BH₂⁶⁺ as an isosceles triangle with an apex of 90°: a two-sided bound from Temple's inequality, with the next level bounded by Sturmians

An electron moves around these fixed nuclei, with positions (x, y, z) in bohr:
  1: charge 5 at (−0.002, 0, 0)
  2: charge 1 at (0.111, 0.113, 0)
  3: charge 1 at (0.111, −0.113, 0)
E is the ground-state energy. In atomic units, without the constant repulsion between the nuclei, H = −∇²/2 + V, where V is the sum over the nuclei of −(charge)/(distance from the nucleus). Write Δ for ∇².
A variational calculation with many Gaussians gives E ≈ −21.188 (computed). It guides the search, but the proof does not rely on it. The task is to bound E from both sides, without a basis set. Proved bounds are rounded outwards at each step, and the window comes from the printed bounds.

Let E₁ be the next level among states that are even in y and z, as the lowest one is. On these states (H − E)(H − E₁) ≥ 0, as no level lies between. For a trial state with mean ⟨H⟩ < E₁ and variance σ² = ⟨H²⟩ − ⟨H⟩², that gives
  ⟨H⟩ − σ²/(E₁ − ⟨H⟩) ≤ E ≤ ⟨H⟩ (Temple's inequality).
E₁ may be replaced by a proved lower bound that is still above ⟨H⟩, but not by a variational estimate, which is too high. So first bound E₁ from below.

Let T = (k² − ∇²)/2. By the Birman–Schwinger principle, H has as many levels below −k²/2 as −kT⁻¹V has eigenvalues above k. For one nucleus of charge Z, that operator's eigenvalues are Z/n, and its eigenfunctions are the Sturmians of shell n, which are hydrogen-like orbitals that all have the exponent k. Keep the shells n ≤ N on each nucleus, and raise its other eigenvalues to Z/(N + 1). In the inner product ⟨f|T|g⟩, that gives
  −kT⁻¹V ≤ C + F,
where the number C is the sum of Z/(N + 1) over the nuclei, and F is the sum of Z(1/n − 1/(N + 1)) times the projection on each shell that is kept. F has finite rank, so its eigenvalues are those of a small matrix of the Sturmians' overlaps. These are polynomials times exponentials, such as (1 + kR) exp(−kR) for two 1s Sturmians a distance R apart. If C plus F's second largest eigenvalue on these states is at most k, then E₁ ≥ −k²/2. Each step tries one more shell on each group of nuclei, up to N = 3, and keeps the best if it gains enough. Here are the smallest such k, rounded up, as shells are added, where N is listed for the groups of nuclei {1} and {2, 3}:
  N | size of the matrix | C | k | F's two largest eigenvalues | −k²/2, rounded down
  1, 1 | 2 | 3.500 | 3.59 | 3.315, 0.088 | −6.5
One more step, not shown, raises the bound by less than 5% of its distance from the computed E, so it is not kept. At k = 3.59, the condition was verified in interval arithmetic, which proves E₁ ≥ −6.5.

Terms that are alike share a coefficient, and are written as sums:
  Σ is over all the nuclei
  Σ_A is over nucleus 1
  Σ_B is over nuclei 2 and 3
  Σ_K is over the pairs (1, 2) and (1, 3), 0.16 apart
  Σ_L is over the pair (2, 3), 0.23 apart
Inside a sum, a is the electron's distance from the first nucleus and b from the second. So |∇a| = 1 and Δa = 2/a, and c = ∇a·∇b is the cosine of the angle between the directions to the two nuclei. Also r² = x² + y² + z².

Now take ψ = P, with P a combination of Slater-like functions, so that Hψ = VP − ΔP/2. The variance is the mean square of Hψ/ψ − ⟨H⟩, the deviation of the local energy. The tables of regions show where that is large, but do not steer the search. Each round scans a fixed list of functions, with exponents and constants sized from the variational calculation, skipping any that are nearly combinations of those in use. Of the candidates that do not raise ⟨H⟩ too far, it keeps the one that gives the least σ². The others shown are sampled afterwards, favouring a low σ² or ⟨H⟩ but leaving out near-ties with the one kept. These rounds are only computed, and the last state is then treated rigorously.

Using the computed E, draw an exponent at random near 0.9√(−2E), and round it. Start with equal orbitals on all the nuclei, P = Σ(exp(−6a)).
Then ⟨H⟩ ≈ −19.9 and σ² ≈ 190. Temple's correction is about 190/13 ≈ 15.

Round 1. The variance comes from these regions:
  region | probability | share of σ² | mean deviation there
  within 0.05 of nucleus 1 | 1% | 20% | −50
  within 0.05 of nucleus 2 or 3 | 2% | 54% | 50
  in between | 93% | 26% | −1
  over 0.5 from every nucleus | 4% | under 0.5% | 0.6
Some of the candidates have these Laplacians:
  f = Σ_K(exp(−4.8a − 1.2b)), Δf = Σ_K((−9.6/a − 2.4/b + 1.44(17 + 8c)) exp(−4.8a − 1.2b)).
  f = Σ_K((a + b) exp(−3a − 3b)), Δf = Σ_K((2/a + 2/b − 24 − 6a/b − 6b/a + 18a + 18b − 12c + 18ac + 18bc) exp(−3a − 3b)).
  f = Σ_B(exp(−6a)/(0.5 + a)), Δf = Σ_B((−12/(a(0.5 + a)) + 36/(0.5 + a) − 2/(a(0.5 + a)²) + 12/(0.5 + a)² + 2/(0.5 + a)³) exp(−6a)).
  f = Σ_L((a² − b²) exp(−10a) + (b² − a²) exp(−10b)), Δf = Σ_L((−60a + 20b²/a + 100a² − 100b² + 40bc) exp(−10a) + (20a²/b − 60b − 100a² + 40ac + 100b²) exp(−10b)).
  f = x² exp(−6√(0.05 + r²))/(0.05 + r²), Δf = (2/(0.05 + r²) − 42x²/((0.05 + r²)√(0.05 + r²)) − 14x²/(0.05 + r²)² + 36r²x²/(0.05 + r²)² + 30r²x²/((0.05 + r²)²√(0.05 + r²)) + 8r²x²/(0.05 + r²)³) exp(−6√(0.05 + r²)).
With the coefficients that minimize σ² for each of the 90 candidates, the results include:
  function | its coefficient | ⟨H⟩ | σ²
  Σ_K(exp(−4.8a − 1.2b)) | 30 | −21.151 | 1.88
  Σ_K((a + b) exp(−3a − 3b)) | 2.3 | −18.802 | 128
  Σ_B(exp(−6a)/(0.5 + a)) | −0.36 | −20.602 | 25.7
  Σ_L((a² − b²) exp(−10a) + (b² − a²) exp(−10b)) | 7.7 | −20.369 | 82.4
  x² exp(−6√(0.05 + r²))/(0.05 + r²) | no gain (meaning under about 1%)
Keep Σ_K(exp(−4.8a − 1.2b)). Rounded, P = Σ(exp(−6a)) + 30 Σ_K(exp(−4.8a − 1.2b)).
Then ⟨H⟩ ≈ −21.15 and σ² ≈ 1.9. Temple's correction is about 1.9/15 ≈ 0.13.

Round 2. The variance comes from these regions:
  region | probability | share of σ² | mean deviation there
  within 0.05 of nucleus 1 | 2% | 47% | −5
  within 0.05 of nucleus 2 or 3 | 1% | 10% | −3.0
  in between | 93% | 36% | 0.1
  over 0.5 from every nucleus | 4% | 7% | 1.8
Some of the candidates have these Laplacians:
  f = Σ_A(a exp(−6a)), Δf = Σ_A((2/a − 24 + 36a) exp(−6a)).
  f = exp(−6√(0.2 + r²)), Δf = (36r²/(0.2 + r²) + 6r²/((0.2 + r²)√(0.2 + r²)) − 18/√(0.2 + r²)) exp(−6√(0.2 + r²)).
  f = Σ_L(b² exp(−6a) + a² exp(−6b)), Δf = Σ_L((6 − 12b²/a + 36b² − 24bc) exp(−6a) + (6 − 12a²/b + 36a² − 24ac) exp(−6b)).
  f = x exp(−6√(0.05 + r²))/(0.05 + r²), Δf = (−30x/((0.05 + r²)√(0.05 + r²)) − 10x/(0.05 + r²)² + 36r²x/(0.05 + r²)² + 30r²x/((0.05 + r²)²√(0.05 + r²)) + 8r²x/(0.05 + r²)³) exp(−6√(0.05 + r²)).
  f = Σ_K(exp(−6b)/(0.5 + a)), Δf = Σ_K((−12/(b(0.5 + a)) + 36/(0.5 + a) − 2/(a(0.5 + a)²) + 12c/(0.5 + a)² + 2/(0.5 + a)³) exp(−6b)).
With the coefficients that minimize σ² for each of the 88 candidates, the results include:
  function | its coefficient | ⟨H⟩ | σ²
  Σ_A(a exp(−6a)) | −7.9 | −21.185 | 0.270
  exp(−6√(0.2 + r²)) | −18 | −21.186 | 0.395
  Σ_L(b² exp(−6a) + a² exp(−6b)) | −5.7 | −21.178 | 1.50
  x exp(−6√(0.05 + r²))/(0.05 + r²) | no gain
  Σ_K(exp(−6b)/(0.5 + a)) | −1.4 | −21.163 | 1.76
Keep Σ_A(a exp(−6a)). Rounded, P = Σ(exp(−6a)) + 17 Σ_K(exp(−4.8a − 1.2b)) − 8 Σ_A(a exp(−6a)).
Then ⟨H⟩ ≈ −21.185 and σ² ≈ 0.27. Temple's correction is about 0.27/15 ≈ 0.018.
One more round finds a smaller σ², but it is below the search's preset floor on σ², so that state is not kept, and the search stops.

For the last state kept, integration with interval arithmetic on boxes, with separate bounds at the nuclei and far away, gives −21.1867 ≤ ⟨H⟩ ≤ −21.1835 and σ² ≤ 0.273. Temple's correction is at most 0.273/14.6 ≤ 0.0187, which proves −21.2054 ≤ E ≤ −21.1835, a window of 0.022.